A local average in the attractive lattice gas on the bilayer Lieb lattice with two types of bond

The infinite bilayer Lieb lattice has sites A to F in each cell (x,y). With a bare letter meaning cell 0, the bonds of type 1 are the translates of A–B, A–C, A–C(−1,0), A–E, A–E(0,−1), B–D, B–D(−1,0), B–F and B–F(0,−1); those of type 2 are the translates of C–D and E–F. Each site holds n = 0 or 1 particles. The Boltzmann weight has a factor (5/2)^(nᵢnⱼ) for each bond of type 1, (5/3)^(nᵢnⱼ) for each bond of type 2 and (1/8)^nᵢ for each site. Bound ⟨nᵢ⟩ on site F, averaged over the lattice's symmetries, in any periodic Gibbs state.

Bounds are rounded outwards (lower ones down, upper ones up), and the gaps between them come from the printed numbers.

Averaging over lattice symmetries keeps a state Gibbs. In a Gibbs state any finite set of free sites has Boltzmann probabilities given its boundary (the Dobrushin–Lanford–Ruelle equations), but the boundary's distribution is unknown. So any quantity's average lies between its least and greatest conditional mean, and terms that average to zero by symmetry may be added to it first. The tables give these conditional means, with one boundary state for each distinct row of means, and in each ⟨X⟩ is the wanted average.

Let site 0 = C be free, with the boundary 1 = A, 2 = A(1,0), 3 = D. Take X = n₀ and Y = n₃. By symmetry ⟨X⟩ = ⟨Y⟩.
boundary | odds 0:1 | X | Y | X + (1/15)(X − Y) | X + (1/7)(X − Y)
000 | 8:1 | 1/9 | 0 | 0.119 | 0.127
001 | 24:5 | 5/29 | 1 | 17/145 | 0.054
010 | 16:5 | 5/21 | 0 | 0.254 | 0.272
011 | 48:25 | 25/73 | 1 | 0.299 | 0.249
110 | 32:25 | 25/57 | 0 | 0.468 | 0.501
111 | 96:125 | 125/221 | 1 | 0.537 | 779/1547
X + (1/15)(X − Y) is least at 001, so ⟨X⟩ ≥ 17/145. X + (1/7)(X − Y) is greatest at 111, so ⟨X⟩ ≤ 779/1547.

Let sites 0 = C(−1,0) and 1 = A be free, with the boundary 2 = A(−1,0), 3 = D(−1,0), 4 = B, 5 = C, 6 = E, 7 = E(0,−1). Take X = n₀, Y = (n₃ + n₅ + n₆ + n₇)/4, V = n₀n₁ and W = n₀n₂. By symmetry ⟨X⟩ = ⟨Y⟩ and ⟨V⟩ = ⟨W⟩.
boundary | odds 00:01:10:11 | X | Y | V | W | X + (2/11)(X − Y) + (5/7)(V − W) | X + (15/28)(X − Y) + (22/23)(V − W)
000000 | 128:16:16:5 | 7/55 | 0 | 1/33 | 0 | 0.172 | 0.224
000001 | 256:80:32:25 | 19/131 | 1/4 | 25/393 | 0 | 0.171 | 0.150
000011 | 512:400:64:125 | 63/367 | 1/2 | 0.1135 | 0 | 0.193 | 0.104
000111 | 1024:2000:128:625 | 0.19936 | 3/4 | 0.16548 | 0 | 0.217 | 0.063
001000 | 256:80:32:25 | 19/131 | 0 | 25/393 | 0 | 0.217 | 0.284
001001 | 512:400:64:125 | 63/367 | 1/4 | 0.11353 | 0 | 0.239 | 0.238
001011 | 1024:2000:128:625 | 0.1994 | 1/2 | 0.1655 | 0 | 0.263 | 0.197
001111 | 2048:10000:256:3125 | 0.2191 | 3/4 | 0.2025 | 0 | 0.267 | 0.128
010000 | 384:48:80:25 | 35/179 | 1/4 | 25/537 | 0 | 0.219 | 0.211
010001 | 768:240:160:125 | 95/431 | 1/2 | 0.097 | 0 | 0.239 | 0.163
010011 | 1536:1200:320:625 | 105/409 | 3/4 | 0.170 | 0 | 0.288 | 0.155
010111 | 3072:6000:640:3125 | 0.2933 | 1 | 0.2434 | 0 | 0.339 | 0.148
011000 | 768:240:160:125 | 95/431 | 1/4 | 0.097 | 0 | 0.284 | 0.297
011001 | 1536:1200:320:625 | 105/409 | 1/2 | 0.170 | 0 | 0.334 | 0.289
011011 | 3072:6000:640:3125 | 0.2933 | 3/4 | 0.2434 | 0 | 0.384 | 0.281
011111 | 6144:30000:1280:15625 | 0.3187 | 1 | 0.2945 | 0 | 0.405 | 0.235
100000 | 256:32:80:25 | 35/131 | 0 | 25/393 | 35/131 | 0.17035 | 0.216
100001 | 512:160:160:125 | 95/319 | 1/4 | 125/957 | 95/319 | 0.187 | 0.163
100011 | 1024:800:320:625 | 315/923 | 1/2 | 0.226 | 315/923 | 0.230 | 0.146
100111 | 2048:4000:640:3125 | 0.384 | 3/4 | 0.318 | 0.384 | 0.270 | 0.125
101000 | 512:160:160:125 | 95/319 | 0 | 125/957 | 95/319 | 0.233 | 0.297424
101001 | 1024:800:320:625 | 315/923 | 1/4 | 0.2257 | 315/923 | 0.275 | 0.280
101011 | 2048:4000:640:3125 | 0.384 | 1/2 | 0.318 | 0.384 | 0.316 | 0.259
101111 | 4096:20000:1280:15625 | 0.4123 | 3/4 | 0.3811 | 0.4123 | 0.329 | 0.202
110000 | 768:96:400:125 | 175/463 | 1/4 | 0.090 | 175/463 | 0.196 | 0.171
110001 | 1536:480:800:625 | 0.4141 | 1/2 | 0.1816 | 0.4141 | 0.232 | 0.146
110011 | 3072:2400:1600:3125 | 0.4634 | 3/4 | 0.3065 | 0.4634 | 0.299 | 0.160
110111 | 6144:12000:3200:15625 | 0.50921 | 1 | 0.42265 | 0.50921 | 0.358 | 0.163
111000 | 1536:480:800:625 | 0.414 | 1/4 | 0.182 | 0.414 | 0.278 | 0.280
111001 | 3072:2400:1600:3125 | 0.4634 | 1/2 | 0.3065 | 0.4634 | 0.345 | 0.294
111011 | 6144:12000:3200:15625 | 0.5092 | 3/4 | 0.4227 | 0.5092 | 0.404 | 0.297
111111 | 12288:60000:6400:78125 | 0.539 | 1 | 0.498 | 0.539 | 0.426 | 0.253
X + (2/11)(X − Y) + (5/7)(V − W) is least at 100000, so ⟨X⟩ ≥ 0.1703. X + (15/28)(X − Y) + (22/23)(V − W) is greatest at 101000, so ⟨X⟩ ≤ 0.2975.

Using every such identity gives a linear program for the boundary states' probabilities. Each row below adds one set of free sites, which replaces any that it contains. Gaps are relative to |⟨nᵢ⟩|, which is 0.210 at the last row's midpoint.
region added | unknowns | ⟨nᵢ⟩ ≥ | ⟨nᵢ⟩ ≤ | gap | time
each single site | 18 | 0.183 | 0.263 | 38% | 0.02 s
C, D | 19 | 0.191 | 0.243 | 25% | 0.02 s
C(−1,0), A | 55 | 0.201 | 0.225 | 11% | 0.04 s
A, B | 89 | 0.201 | 0.225 | 11% | 0.06 s
C(−1,0), D(−1,0), A | 82 | 0.203 | 0.219 | 7.6% | 0.05 s
C(−1,0), A, C | 142 | 0.205 | 0.217 | 5.7% | 0.1 s
C(−1,0), D(−1,0), A, C | 130 | 0.205 | 0.216 | 5.2% | 0.08 s
C(−1,0), D(−1,0), A, C, D | 94 | 0.2057 | 0.2157 | 4.8% | 0.06 s
E(0,−1), C(−1,0), D(−1,0), A, C, D | 194 | 0.2075 | 0.2126 | 2.4% | 0.3 s
E(0,−1), F(0,−1), C(−1,0), D(−1,0), A, C, D | 194 | 0.2075 | 0.2126 | 2.4% | 0.5 s

In row 9, the range is [0.1407, 0.4397] from one region and its own symmetries alone, [0.2004, 0.2283] with identities between single sites and [0.2073, 0.2126] with those between pairs. With the weight (5/2)^(nᵢnⱼ) changed to w^(nᵢnⱼ), row 9 gives [0.1279, 0.1280] at w = 4/3, [0.1412, 0.1414] at w = 5/3, [0.6410, 0.6593] at w = 4 and [0.8680, 0.8687] at w = 6.